The dipole polarizability of a harmonic well with a Lorentzian bump, in two dimensions

One particle moves in the 2D continuum with H = −½∇² + V and V = r²/2 + 10/(r² + 4). The positive function ψ = (1 + r²/4) exp(−r²/2) solves Hψ = Eψ with E = 3, and so is the ground state. For W = r cos φ, bound α = 2⟨Wψ|(H − E)⁻¹|Wψ⟩/⟨ψ|ψ⟩ from both sides, using only averages in ψ. Bounds are rounded outwards. Widths are taken from the printed bounds; other table entries, intermediate steps and diagnostics use unrounded values.

As an exception, percentages come from the printed numbers.

The density ψ² has ⟨r²⟩ = 19/13 and ⟨r⁴⟩ = 4. With u = rψ′/ψ, ⟨u²⟩ = 28/13, ⟨u²r²⟩ = 120/13 and ⟨u²r⁴⟩ = 648/13, and by parts ⟨2urᵏ⟩ = −(k + 2)⟨rᵏ⟩. The angular factor Y = cos φ has mean square 1/2, and −r²∇²Y = Y.

For a trial response Fψ, the energy above E is ½⟨|∇F|²⟩, so Hylleraas's principle reads α ≥ ⟨4FW − |∇F|²⟩. With F = f(r)Y this is (1/2)⟨4fr − f′² − f²/r²⟩. The best multiple of r gives Kirkwood's α ≥ (1/2)×(38/13)²/2 = 361/169 ≈ 2.136. Adding r³ gives the matrix [2, 76/13; 76/13, 40] and source v = (38/13, 8), so f = 741r/484 − 23r³/968 and α ≥ (1/2)×(1037/242) = 1037/484 ≈ 2.1425.

From above, take any flow J that carries the induced charge, −∇·(ψ²J) = 2ψ²W. Then ⟨4FW − |∇F|²⟩ = ⟨|J|² − |J − ∇F|²⟩, so α ≤ ⟨|J|²⟩ (Thomson's principle), with no need for a gap. For J = aY r̂ + br∇Y, any a(r) fixes b = 2r² + ra′ + (1 + 2u)a, and α ≤ (1/2)⟨a² + b²⟩. A purely angular flow gives α ≤ 2⟨r⁴⟩ = 8. For a = c, the bound is (1/2)[16 − 2×(114/13)c + Bc²], with B = 4×(28/13) − 2 = 86/13. At c = 57/43 it is α ≤ 1223/559 ≈ 2.188. Two terms have B = [86/13, 252/13; 252/13, 1240/13] and the source 3v, so a = 3921/2696 − 237r²/5392 and α ≤ 75373/35048 ≈ 2.1506.

With n terms on each side (powers 1, 3, 5, 7, … in f, and one lower in a):
n | ms | α ≥ | α ≤ | width/α
1 | 2 | 2.136 | 2.188 | 2.4%
2 | 4 | 2.1425 | 2.1506 | 0.38%
3 | 9 | 2.1430 | 2.1447 | 0.079%
4 | 16 | 2.14315 | 2.14353 | 0.018%
6 | 37 | 2.143170 | 2.143198 | 0.0013%
8 | 71 | 2.1431713 | 2.1431740 | 0.00013%
12 | 200 | 2.143171342 | 2.143171386 | 2.1×10⁻⁶%

Before rounding, the width is exactly ⟨|J − ∇F|²⟩. The flow accounts for 86% of it at n = 1 and 92% at n = 2. Kirkwood's value, 361/169, is 0.33% too low. Read backwards with the last row, Unsöld's α ≤ 2⟨W²⟩/Δ limits the gap Δ from E to this channel's spectrum to at most 0.6820.